Sums of squares for a spin-½ chain with YY, X and Z terms

Each site n ∈ ℤ has a spin ½, with Pauli matrices Xₙ, Yₙ, Zₙ, and

H = Σₙ [−YₙYₙ₊₁ + 0.5 Xₙ + Zₙ].

Bound the ground-state energy per site, e, by writing H as a constant plus squares.

Bounds are rounded outwards (lower ones down, upper ones up), but values after ≈ are rounded to the nearest. Gaps come from the printed numbers.

Term by term, e ≥ −2.5. Anticommuting terms do better: (−Y₁Y₂ + 0.5X₁ + Z₁)² = 2.25, so e ≥ −1.5.

A square A†A has a nonnegative mean, and a Pauli string's lies in [−1, 1]. Write ≃ for equality once summed over translates.
A = 3Y₁ − 6iX₂ − 9Y₂ + 3iZ₂ + 3Y₃ + Y₄ has A†A = 145 + 54X₂ + 108Z₂ − 54Y₁Y₂ − 54Y₂Y₃ + 6Y₃Y₄ + 18Y₁Y₃ − 18Y₂Y₄ + 6Y₁Y₄ ≃ 145 + 54X₁ + 108Z₁ − 102Y₁Y₂ + 6Y₁Y₄.
The summand of H is then ≃ (1/108) A†A − 145/108 − (1/18) Y₁Y₂ − (1/18) Y₁Y₄, so e ≥ −145/108 − 1/18 − 1/18 = −157/108 ≈ −1.4537.

A better choice:
B = 10 + 3X₃ + 6Z₃ − iY₁X₂ − 4Y₂Y₃ − 3Y₃Y₄ has B†B = 171 + 60X₃ + 120Z₃ − 80Y₂Y₃ − 60Y₃Y₄ + 24Y₂Y₄ + 8Y₁Z₂Y₃ ≃ 171 + 60X₁ + 120Z₁ − 140Y₁Y₂ + 24Y₁Y₃ + 8Y₁Z₂Y₃.
C = 2 + iY₁X₂ − 4iX₂Y₃ − 5Y₂Y₃ + 2iZ₂Y₃ + 2Y₃Y₄ has C†C = 54 + 20X₂ + 40Z₂ − 20Y₂Y₃ + 8Y₃Y₄ − 8Y₁Y₃ − 20Y₂Y₄ − 10Y₁Z₂Y₃ ≃ 54 + 20X₁ + 40Z₁ − 12Y₁Y₂ − 28Y₁Y₃ − 10Y₁Z₂Y₃.
The summand of H is then ≃ (1/152) B†B + (1/190) C†C − 1071/760 − (3/190) Y₁Y₂ − (1/95) Y₁Y₃, so e ≥ −1071/760 − 3/190 − 1/95 = −1091/760 ≈ −1.4355.

Matrix-product states of bond dimension χ give e ≤ −1.3549 (χ = 2) and −1.3562 (χ = 4 to 32). From its unrounded means, the best has ⟨B†B⟩ = 5.79 and ⟨C†C⟩ = 5.104. With their weights these contribute 0.0381 + 0.0269 = 0.0650 to its excess of about 0.0793 over −1091/760, and the leftover strings the rest. The best product state found has −1.3125, which puts the correlation energy at about 0.0437. Gaps to −1.3562 below are fractions of that.

A semidefinite program finds the best squares built from all strings, of limited length, in a window of sites, with leftover terms of H bounded by their size:

most factors | most sites spanned | window | strings | e ≥ | gap | time
1 | 1 | 4 | 13 | −1.410 | 123% | 0.02 s
1 | 1 | 12 | 37 | −1.388 | 73% | 0.03 s
2 | 2 | 4 | 40 | −1.388 | 73% | 0.02 s
2 | 2 | 10 | 112 | −1.3641 | 18% | 0.3 s
2 | 3 | 6 | 100 | −1.369 | 29% | 0.2 s
3 | 3 | 4 | 112 | −1.388 | 73% | 0.1 s
3 | 3 | 6 | 208 | −1.369 | 29% | 2 s
2 | 3 | 10 | 184 | −1.3607 | 10% | 2 s

So −1.3607 ≤ e ≤ −1.3562. The lower bound comes from the row (2, 3, 10), by a separate certificate that is not printed. The row (2, 2, 10) falls from −1.3641 to −1.368 when the squares may not use Xₙ anywhere, −1.368 without Yₙ, −1.3651 without Zₙ, −1.3647 without YₙXₙ₊₁, −1.3647 without XₙYₙ₊₁, −1.3647 without the identity, −1.3646 without YₙYₙ₊₁ and −1.3646 without ZₙYₙ₊₁. Other strings, which it uses no more than these, were not tested.

uncertified mean | best row's optimum | trial state
YₙYₙ₊₁ | 0.546 | 0.517
Xₙ | −0.326 | −0.336
Zₙ | −0.651 | −0.671
YₙYₙ₊₂ | 0.424 | 0.370
YₙZₙ₊₁Yₙ₊₂ | −0.155 | −0.121